Three strictly correlated electrons in a nanocrystal of 13 cubes

In continuous space, the density ρ is constant on unit cubes, listed with their lowest corners: A (0,1,0) 0.2, B (1,1,0) 0.2, C (2,1,0) 0.1, D (0,2,0) 0.2, E (1,2,0) 0.1, F (0,0,1) 0.2, G (1,0,1) 0.2, H (0,1,1) 0.9, J (1,1,1) 0.2, K (0,2,1) 0.2, L (1,2,1) 0.2, M (1,0,2) 0.1, P (0,1,2) 0.2. Pairs at distance d repel with w = 1/d. V is the least mean repulsion of any plan, a joint distribution of the 3 positions with density ρ.

Bounds on V are rounded outwards (lower ones down, upper ones up). Gaps come from the printed numbers.

With ∫rρ = (2.7, 4.7, 4) and ∫r²ρ = 19.00, the mean d² of a pair is at most (19.00 − 45.38/3) ≈ 3.87, which would need a fixed centre of mass. As w is falling and convex in d², V ≥ 1.524.

A plan on cell centres becomes a continuous one, with the same distances, when all particles slide together across their cells. This one gives V ≤ 2.035:
probability | cells | d² | repulsion, rounded
0.1 | AHM | 1, 6, 3 | 1.0000 + 0.4082 + 0.5774 = 1.9856
0.1 | AJP | 2, 4, 2 | 0.7071 + 0.5000 + 0.7071 = 1.9142
0.1 | BHK | 2, 3, 1 | 0.7071 + 0.5774 + 1.0000 = 2.2845
0.1 | BHP | 2, 5, 1 | 0.7071 + 0.4472 + 1.0000 = 2.1543
0.1 | CHK | 5, 6, 1 | 0.4472 + 0.4082 + 1.0000 = 1.8554
0.1 | DGH | 6, 2, 2 | 0.4082 + 0.7071 + 0.7071 = 1.8224
0.1 | DHJ | 2, 3, 1 | 0.7071 + 0.5774 + 1.0000 = 2.2845
0.1 | EGH | 5, 3, 2 | 0.4472 + 0.5774 + 0.7071 = 1.7317
0.2 | FHL | 1, 5, 2 | 1.0000 + 0.4472 + 0.7071 = 2.1543

For a lower bound, take any plan and round each coordinate up or down at random, independently and without bias, to a mesh of spacing h. That adds a variance of h²/6 on average, so if w″ ≤ κ the repulsion rises by at most κh²/6 for each pair and axis, or 3κh²/2 in all. Lowering 1/d to (3c² − d²)/(2c³) for d < c makes κ = 2/c³. Whatever the plan, each cell's weight goes equally to its corners, giving node occupations m. So for any potential u on the nodes, the rounded plan costs at least the mesh bound, Σmu + min(repulsion − Σu), minimized over all their configurations. For h = 1 and c = 2.2, with an optimal u rounded:
y = 1, z = 0, x = 0, 1, 2, 3: m = 0.025, 0.05, 0.0375, 0.0125; u = 0.245, 0.316, 0.192, 0.001
y = 2, z = 0, x = 0, 1, 2, 3: m = 0.05, 0.0875, 0.05, 0.0125; u = 0.265, 0.321, 0.207, 0.006
y = 3, z = 0, x = 0, 1, 2: m = 0.025, 0.0375, 0.0125; u = 0.129, 0.188, 0.089
y = 0, z = 1, x = 0, 1, 2: m = 0.025, 0.05, 0.025; u = 0.192, 0.267, 0.138
y = 1, z = 1, x = 0, 1, 2, 3: m = 0.1625, 0.2375, 0.0875, 0.0125; u = 0.441, 0.527, 0.347, 0.093
y = 2, z = 1, x = 0, 1, 2, 3: m = 0.1875, 0.275, 0.1, 0.0125; u = 0.463, 0.549, 0.369, 0.098
y = 3, z = 1, x = 0, 1, 2: m = 0.05, 0.0875, 0.0375; u = 0.243, 0.302, 0.188
y = 0, z = 2, x = 0, 1, 2: m = 0.025, 0.0625, 0.0375; u = 0.156, 0.233, 0.12
y = 1, z = 2, x = 0, 1, 2: m = 0.1625, 0.225, 0.0625; u = 0.409, 0.476, 0.315
y = 2, z = 2, x = 0, 1, 2: m = 0.1625, 0.2125, 0.05; u = 0.422, 0.504, 0.328
y = 3, z = 2, x = 0, 1, 2: m = 0.025, 0.05, 0.025; u = 0.2, 0.278, 0.164
y = 0, z = 3, x = 1, 2: m = 0.0125, 0.0125; u = 0.046, 0
y = 1, z = 3, x = 0, 1, 2: m = 0.025, 0.0375, 0.0125; u = 0.156, 0.233, 0.115
y = 2, z = 3, x = 0, 1: m = 0.025, 0.025; u = 0.17, 0.241
Rounded down, Σmu is 1.1199 and the minimum is 0.2437, with particles at (2, 2, 0), (0, 1, 1) and (1, 2, 3).

Finer meshes, with upper bounds from sliding plans across cells of side h (the best of which stands for V in gap/V), give
h | nodes | c | mesh bound | 3κh²/2, rounded up | V ≥ | V ≤ | gap/V | time
1 | 44 | 2.2 | 1.363 | 0.282 | 1.081 | 2.035 | 54% | 0.04 s
1/2 | 207 | 1.8 | 1.556 | 0.129 | 1.427 | 1.752 | 19% | 1 s
None of these lower bounds beats the first one, from the moments.

Averages over the finest plan (uncertified):
one electron in | the others' centre | nearest neighbour
A, around (0.5, 1.5, 0.5) | (1.0, 1.6, 1.7) | 1.5
B, around (1.5, 1.5, 0.5) | (0.6, 1.5, 1.7) | 1.6
C, around (2.5, 1.5, 0.5) | (0.5, 1.6, 1.5) | 2.0
D, around (0.5, 2.5, 0.5) | (0.9, 1.3, 1.6) | 1.6
E, around (1.5, 2.5, 0.5) | (0.7, 1.3, 1.5) | 1.8
F, around (0.5, 0.5, 1.5) | (1.0, 2.0, 1.2) | 1.5
G, around (1.5, 0.5, 1.5) | (0.6, 1.9, 1.3) | 1.7
H, around (0.5, 1.5, 1.5) | (1.1, 1.6, 1.2) | 1.4
J, around (1.5, 1.5, 1.5) | (0.5, 1.7, 1.2) | 1.4
K, around (0.5, 2.5, 1.5) | (1.1, 1.2, 1.3) | 1.4
L, around (1.5, 2.5, 1.5) | (0.6, 1.2, 1.3) | 1.6
M, around (1.5, 0.5, 2.5) | (0.7, 1.8, 1.2) | 1.9
P, around (0.5, 1.5, 2.5) | (1.1, 1.6, 1.0) | 1.5